OH⁸⁺ at a bond length of 1.5, lowest δ state: bounding the mean inverse distance from the nucleus of charge 8 from both sides by a moment bootstrap

An electron moves around two fixed nuclei on the z axis: A, of charge 8, at z = −0.75, and B, of charge 1, at z = 0.75. Its distances are a from A and b from B. E is the lowest level with angular momentum 2 about the z axis. In atomic units, without the constant Coulomb energy between A and B,
  H = −∇²/2 + V, with V = −8/a − 1/b.
Take it as known from a trial state that E ≤ −4.10236. The trial state's other means are not bounds, however. The task is to bound the mean inverse distance from the nucleus of charge 8 in the exact state, without a basis set.

Use the prolate spheroidal coordinates λ = 2(a + b)/3 and μ = 2(a − b)/3, and let p = λ² − μ², so that λ ≥ 1, −1 ≤ μ ≤ 1 and V = 28μ/(3p) − 12λ/p. The lowest state is unique and has no nodes beyond those that its symmetry forces, so it is χ times a function of λ and μ, where χ = (x + iy)². As ∇²χ = 0, ∇²(χf) = χΔf, where Δf = ∇²f + 2∇χ·∇f/χ. Then
  |∇λ|² = 16(λ² − 1)/(9p), |∇μ|² = 16(1 − μ²)/(9p), ∇λ·∇μ = 0, Δλ = 32λ/(3p), Δμ = −32μ/(3p).
The quantity to bound is the mean of O = 4λ/(3p) − 4μ/(3p). In the trial state, which comes from a large variational calculation, this mean is about 0.9107 (computed).

Let ψ be the lowest state, ⟨X⟩ the mean of X with weight |ψ|², and g = ∇ ln(ψ/χ). For any function f, ⟨f(H − E)⟩ = 0, which after integrating by parts reads
  ⟨f|g|²/2 + f(V − E) − Δf/4⟩ = 0.
For any vector field Y, integrating by parts gives
  ⟨Y·g + div Y/2⟩ = 0,
where div includes the weight |χ|², so that div(h∇v) = ∇h·∇v + hΔv. Here Y and ∇f must stay bounded near the charges, have no jumps, and grow at most like a power, so that no boundary term is left. The bootstrap keeps a few of these identities, forgets that they come from a wave function, and allows any probability distribution of the configuration and of g that satisfies them. The bound is the most extreme mean of any allowed distribution. An identity that this distribution already satisfies can't improve it alone. One that it violates may not either, if other distributions tie with it. To prove a bound, add the identities with multipliers, so that f and Y become sums. Completing the square in g gives
  ⟨f(V − E) − Δf/4 + div Y/2 − |Y|²/(2f)⟩ ≤ 0, provided that f ≥ 0.
As f ≥ 0, this stays true with E raised to −4.10236. Call the function in these brackets U. Then if O + U ≥ C everywhere, ⟨O⟩ ≥ C, and if O − U ≤ C everywhere, ⟨O⟩ ≤ C. “Proved” means that this was verified rigorously for all configurations by Bernstein subdivision. Proved bounds are rounded outwards. Limits are for ε → 0⁺, and a vanishing probability can still add to a mean that is large there. The distributions are rounded, so they meet even the kept identities only to within about 3% of their terms.

Each round scans a list of 27 simple identities (26 for the upper bound) for single additions, taking each f with its matching Y. It also looks for groups, by adding all the identities up to some degree and, if they gain, dropping the least useful in turn. It sets aside additions that gain too little, are numerically doubtful, or would bring more than 6 new identities or 14 in all. Of the rest it keeps the one with the largest estimate of ln(old gap/new gap)/(n + 1), even if another has a better bound. Here n is the number of identities added, and the gap is to the trial state's mean of O. Any other additions shown are picked afterwards, and only if their bounds are worse and don't nearly tie. The tests on the distributions also come afterwards, and play no part in the choice.

First the lower bound. Start with (1) and (2):
  (1) f = 1: ⟨|g|²⟩/2 + 28⟨μ/p⟩/3 − 12⟨λ/p⟩ − E = 0.
  (2) Y = ∇λ: ⟨∇λ·g⟩ + 16⟨λ/p⟩/3 = 0.
With f = 0.147 and Y = 0.09∇λ, ⟨O⟩ ≥ 0.55 is proved.
The allowed distribution with the smallest ⟨O⟩ is about this one (computed), which no wave function has:
  probability 1 at λ = 1/ε + 1, μ = 0 (far away, in the midplane), with g = −0.612∇λ
  probability 0.42ε at λ = 1, μ = ε − 1 (at A), with g = −0.612∇λ

Round 1. Some of the candidate identities, tested on this distribution with E = −4.10236:
  (3) Y = λ∇μ: ⟨λ∇μ·g⟩ − 16⟨λμ/p⟩/3 = 0.
    Here the left side is 0 + 1.12 ≈ 1.12.
  (4) Y = μ∇μ: ⟨μ∇μ·g⟩ + 8⟨1/p⟩/9 − 56⟨μ²/p⟩/9 = 0.
    Here the left side is 0 + 0.19 − 1.31 ≈ −1.12.
  (5) f = λ: ⟨λ|g|²⟩/2 − 8⟨λ/p⟩/3 − 12⟨λ²/p⟩ + 28⟨λμ/p⟩/3 − E⟨λ⟩ = 0.
    Here the left side tends to +∞.
  (6) Y = λ∇λ: ⟨λ∇λ·g⟩ + 56⟨λ²/p⟩/9 − 8⟨1/p⟩/9 = 0.
    Here the left side tends to −∞.
  (7) Y = ∇μ: ⟨∇μ·g⟩ − 16⟨μ/p⟩/3 = 0.
    Here the left side is 0 + 1.12 ≈ 1.12.
Adding identities to those kept so far would give (computed):
  (3): ⟨O⟩ ≥ 0.58
  (3), (4), (5) and (6): ⟨O⟩ ≥ 0.86
  (4): ⟨O⟩ ≥ 0.64
  (7): ⟨O⟩ ≥ 0.70
Keep (3), (4), (5) and (6). Leaving one of them out would give, for example (computed):
  (4), (5) and (6) alone: ⟨O⟩ ≥ 0.69
  (3), (4) and (5) alone: ⟨O⟩ ≥ 0.73
With f = 0.14 + 0.343λ and Y = (0.24 + 0.72λ)∇λ + (0.6λ − 0.17μ)∇μ, ⟨O⟩ ≥ 0.862 is proved.
The allowed distribution with the smallest ⟨O⟩ is about this one (computed), which no wave function has:
  probability 0.771 at λ = 2.09, μ = −0.55 (1.2 from A), with g = −2.04∇λ − 1.57∇μ
  probability 0.15 at λ = 2.9, μ = 1 (on the axis, 1.4 from B), with g = −2.05∇λ − 1.38∇μ
  probability 0.079 at λ = 1, μ = −0.28 (between A and B, 0.54 from A), with g = −1.99∇λ − 1.34∇μ

Round 2. Some of the candidate identities, tested on this distribution with E = −4.10236:
  (8) f = μ²: ⟨μ²|g|²⟩/2 − 8⟨1/p⟩/9 + 56⟨μ²/p⟩/9 − 12⟨λμ²/p⟩ + 28⟨μ³/p⟩/3 − E⟨μ²⟩ = 0.
    Here the left side is 1.37 − 0.26 + 0.52 − 2.22 − 0.12 + 1.60 ≈ 0.89.
  (9) Y = μ²∇λ: ⟨μ²∇λ·g⟩ + 16⟨λμ²/p⟩/3 = 0.
    Here the left side is −1.25 + 0.99 ≈ −0.26.
  (7) as above.
    Here the left side is −0.557 + 0.576 ≈ 0.019.
  (10) Y = μ∇λ: ⟨μ∇λ·g⟩ + 16⟨λμ/p⟩/3 = 0.
    Here the left side is 0.727 − 0.978 ≈ −0.251.
Adding identities to those kept so far would give (computed):
  (8) and (9): ⟨O⟩ ≥ 0.886
  (7): ⟨O⟩ ≥ 0.868
  (9): ⟨O⟩ ≥ 0.877
  (10): ⟨O⟩ ≥ 0.872
Keep (8) and (9). With f = 0.135 + 0.504λ + 0.03μ² and Y = (0.297 + 1.07λ − 0.01μ²)∇λ + (0.9λ − 0.17μ)∇μ, ⟨O⟩ ≥ 0.885 is proved.
The allowed distribution with the smallest ⟨O⟩ is about this one (computed), which no wave function has:
  probability 0.404 at λ = 2.14, μ = −0.44 (1.3 from A), with g = −2.12∇λ − 1.64∇μ
  probability 0.39 at λ = 2.39, μ = −0.32 (1.6 from A), with g = −2.13∇λ − 1.64∇μ
  probability 0.086 at λ = 1, μ = −0.34 (between A and B, 0.50 from A), with g = −2.13∇λ − 1.49∇μ
  probability 0.077 at λ = 1.82, μ = −1 (on the axis, 0.62 from A), with g = −2.06∇λ − 1.67∇μ
  probability 0.043 at λ = 2.26, μ = 1 (on the axis, 0.95 from B), with g = −2.07∇λ − 1.43∇μ

Round 3. Some of the candidate identities, tested on this distribution with E = −4.10236:
  (11) Y = μ²∇μ: ⟨μ²∇μ·g⟩ + 16⟨μ/p⟩/9 − 64⟨μ³/p⟩/9 = 0.
    Here the left side is −0.087 − 0.211 + 0.262 ≈ −0.036.
  (7) as above.
    Here the left side is −0.626 + 0.633 ≈ 0.007.
  (12) f = μ: ⟨μ|g|²⟩/2 + 8⟨μ/p⟩/3 − 12⟨λμ/p⟩ + 28⟨μ²/p⟩/3 − E⟨μ⟩ = 0.
    Here the left side is −1.31 − 0.32 + 2.52 + 0.75 − 1.50 ≈ 0.14.
  (10) as above.
    Here the left side is 1.07 − 1.12 ≈ −0.05.
Adding identities to those kept so far would give (computed):
  (11): ⟨O⟩ ≥ 0.8993
  (7): ⟨O⟩ ≥ 0.8910
  (10) and (12): ⟨O⟩ ≥ 0.8960
Keep (11). With f = 0.1696 + 0.489λ − 0.425μ² and Y = (0.3427 + 1.04λ − 0.92μ²)∇λ + (0.9λ − 0.66μ − 0.9μ²)∇μ, ⟨O⟩ ≥ 0.8989 is proved.
The allowed distribution with the smallest ⟨O⟩ is about this one (computed), which no wave function has:
  probability 0.516 at λ = 2.08, μ = −0.71 (1.0 from A), with g = −2.1∇λ − 1.94∇μ
  probability 0.4 at λ = 2.42, μ = 0.06 (1.8 from B), with g = −2.11∇λ − 1.58∇μ
  probability 0.066 at λ = 1, μ = −0.44 (between A and B, 0.42 from A), with g = −2.09∇λ − 1.76∇μ
  probability 0.018 at λ = 1, μ = −0.1 (between A and B, 0.68 from A), with g = −2.1∇λ − 1.46∇μ

Round 4. Some of the candidate identities, tested on this distribution with E = −4.10236:
  (7) as above.
    Here the left side is −0.675 + 0.691 ≈ 0.016.
  (12) as above.
    Here the left side is −1.40 − 0.35 + 2.73 + 0.79 − 1.53 ≈ 0.24.
  (10) as above.
    Here the left side is 1.12 − 1.21 ≈ −0.09.
  (13) Y = λμ∇λ: ⟨λμ∇λ·g⟩ + 56⟨λ²μ/p⟩/9 − 8⟨μ/p⟩/9 = 0.
    Here the left side is 2.30 − 2.67 + 0.12 ≈ −0.25.
Adding identities to those kept so far would give (computed):
  (7): ⟨O⟩ ≥ 0.9037
  (13): ⟨O⟩ ≥ 0.9004
  (7), (10) and (12): ⟨O⟩ ≥ 0.9085
  (10): ⟨O⟩ ≥ 0.9006
Keep (7), (10) and (12). Leaving one of them out would give, for example (computed):
  (7) and (12) alone: ⟨O⟩ ≥ 0.9053
  (7) and (10) alone: ⟨O⟩ ≥ 0.9051
  (10) and (12) alone: ⟨O⟩ ≥ 0.9045
With f = 0.56518 + 0.47482λ + 0.25μ − 0.289μ² and Y = (1.1376 + 1.02λ + 0.5μ − 0.66μ²)∇λ + (0.88 + 0.87λ − 0.0776μ − 0.66μ²)∇μ, ⟨O⟩ ≥ 0.9084 is proved.

Now the upper bound. Start with (1) and (2).
With f = 0.125 and Y = ∇λ, ⟨O⟩ ≤ 6.6 is proved.

Round 1. Adding identities to those kept so far would give (computed):
  (4): ⟨O⟩ ≤ 1.43
  (4) and (7): ⟨O⟩ ≤ 1.00
  (5) and (6): ⟨O⟩ ≤ 5.33
  (7): ⟨O⟩ ≤ 1.30
Keep (4) and (7). With f = 1.374 and Y = 3.13∇λ + (2.7 − 0.3μ)∇μ, ⟨O⟩ ≤ 1.003 is proved.
The allowed distribution with the largest ⟨O⟩ is about this one (computed), which no wave function has:
  probability 0.946 at λ = 1.85, μ = −0.56 (0.97 from A), with g = −2.28∇λ − 2.09∇μ
  probability 0.054 at λ = 1.85, μ = 1 (on the axis, 0.64 from B), with g = −2.28∇λ − 1.75∇μ

Round 2. Some of the candidate identities, tested on this distribution with E = −4.10236:
  (14) f = λμ: ⟨λμ|g|²⟩/2 + 28⟨λμ²/p⟩/3 − 12⟨λ²μ/p⟩ − E⟨λμ⟩ = 0.
    Here the left side is −3.91 + 2.03 + 6.08 − 3.61 ≈ 0.59.
  (13) as above.
    Here the left side is 2.69 − 3.15 + 0.13 ≈ −0.33.
  (10) as above.
    Here the left side is 1.45 − 1.46 ≈ −0.01.
  (5) as above.
    Here the left side is 8.3 − 1.6 − 13.4 − 2.6 + 7.6 ≈ −1.7.
  (6) as above.
    Here the left side is −5.93 + 6.95 − 0.29 ≈ 0.73.
  (12) as above.
    Here the left side is −2.11 − 0.39 + 3.29 + 1.10 − 1.95 ≈ −0.06.
Adding identities to those kept so far would give (computed):
  (13) and (14): no gain (meaning under about 1% of what is left to gain)
  (5) and (6): no gain
  (10) and (12): ⟨O⟩ ≤ 0.960
Keep (10) and (12). Leaving one of them out would give, for example (computed):
  (10) alone: no gain
  (12) alone: no gain
With f = 1.178 − 0.62μ and Y = (2.7 − 1.3μ)∇λ + (2.1 − 1.34μ)∇μ, ⟨O⟩ ≤ 0.962 is proved.
The allowed distribution with the largest ⟨O⟩ is about this one (computed), which no wave function has:
  probability 0.56 at λ = 1.87, μ = −0.57 (0.98 from A), with g = −2.25∇λ − 1.87∇μ
  probability 0.25 at λ = 1.87, μ = −0.63 (0.93 from A), with g = −2.24∇λ − 1.88∇μ
  probability 0.19 at λ = 1.84, μ = 0.24 (1.2 from B), with g = −2.32∇λ − 1.73∇μ

Round 3. Some of the candidate identities, tested on this distribution with E = −4.10236:
  (5) as above.
    Here the left side is 7.8 − 1.6 − 13.1 − 2.4 + 7.6 ≈ −1.7.
  (6) as above.
    Here the left side is −5.83 + 6.80 − 0.28 ≈ 0.69.
  (15) f = λ³: ⟨λ³|g|²⟩/2 + 8⟨λ/p⟩/3 − 32⟨λ³/p⟩/3 − 12⟨λ⁴/p⟩ + 28⟨λ³μ/p⟩/3 − E⟨λ³⟩ = 0.
    Here the left side is 27.2 + 1.6 − 21.7 − 45.6 − 8.4 + 26.6 ≈ −20.3.
  (16) Y = λ³∇λ: ⟨λ³∇λ·g⟩ + 8⟨λ⁴/p⟩ − 8⟨λ²/p⟩/3 = 0.
    Here the left side is −20.3 + 30.4 − 2.9 ≈ 7.2.
  (3) as above.
    Here the left side is −1.35 + 1.38 ≈ 0.03.
  (8) as above.
    Here the left side is 1.23 − 0.28 + 0.58 − 2.08 − 0.49 + 1.20 ≈ 0.16.
  (9) as above.
    Here the left side is −0.924 + 0.924 ≈ 0.000.
Adding identities to those kept so far would give (computed):
  (8) and (9): no gain
  (3), (5), (6), (15) and (16): ⟨O⟩ ≤ 0.923
  (5) and (6): no gain
Keep (3), (5), (6), (15) and (16). Leaving one of them out would give, for example (computed):
  (5), (6), (15) and (16) alone: ⟨O⟩ ≤ 0.934
  (3), (5), (6) and (15) alone: ⟨O⟩ ≤ 0.929
With f = 2.1997 − 0.378λ − 0.778μ + 0.0043λ³ and Y = (4.5487 − 0.71λ − 1.6μ + 0.007λ³)∇λ + (3.86 − 0.65λ − 1.695μ)∇μ, ⟨O⟩ ≤ 0.9235 is proved.
The allowed distribution with the largest ⟨O⟩ is about this one (computed), which no wave function has:
  probability 0.564 at λ = 1.71, μ = −0.46 (0.94 from A), with g = −2.12∇λ − 1.83∇μ
  probability 0.39 at λ = 2.61, μ = −0.44 (1.6 from A), with g = −2.16∇λ − 1.78∇μ
  probability 0.016 at λ = 3.2, μ = −1 (on the axis, 1.7 from A), with g = −2.15∇λ − 1.82∇μ
  probability 0.015 at λ = 1.3, μ = −1 (on the axis, 0.23 from A), with g = −2.1∇λ − 1.89∇μ
  probability 0.012 at λ = 3.9, μ = 1 (on the axis, 2.2 from B), with g = −2.94∇λ + 1.83∇μ
  probability 0.003 at λ = 1, μ = 0.9 (between A and B, 0.075 from B), with g = −2.14∇λ − 1.5∇μ

Round 4. Some of the candidate identities, tested on this distribution with E = −4.10236:
  (14) as above.
    Here the left side is −3.35 + 1.45 + 5.80 − 3.74 ≈ 0.16.
  (17) Y = λμ∇μ: ⟨λμ∇μ·g⟩ + 8⟨λ/p⟩/9 − 56⟨λμ²/p⟩/9 = 0.
    Here the left side is 0.585 + 0.500 − 0.964 ≈ 0.121.
  (13) as above.
    Here the left side is 2.72 − 3.01 + 0.12 ≈ −0.17.
  (18) Y = μ³∇μ: ⟨μ³∇μ·g⟩ + 8⟨μ²/p⟩/3 − 8⟨μ⁴/p⟩ = 0.
    Here the left side is 0.059 + 0.247 − 0.370 ≈ −0.064.
Adding identities to those kept so far would give (computed):
  (13), (14) and (17): ⟨O⟩ ≤ 0.9171
  (17): ⟨O⟩ ≤ 0.9213
  (18): ⟨O⟩ ≤ 0.9224
Keep (13), (14) and (17). Leaving one of them out would give, for example (computed):
  (14) and (17) alone: ⟨O⟩ ≤ 0.9213
  (13) and (14) alone: ⟨O⟩ ≤ 0.9216
With f = 2.0536 − 0.401λ − 0.8422μ + 0.104λμ + 0.0027λ³ and Y = (4.21202 − 0.764λ − 1.76μ + 0.23λμ + 0.0034λ³)∇λ + (3.44 − 0.58λ − 1.873μ + 0.25λμ)∇μ, ⟨O⟩ ≤ 0.9175 is proved.

Together, 0.9084 ≤ ⟨O⟩ ≤ 0.9175.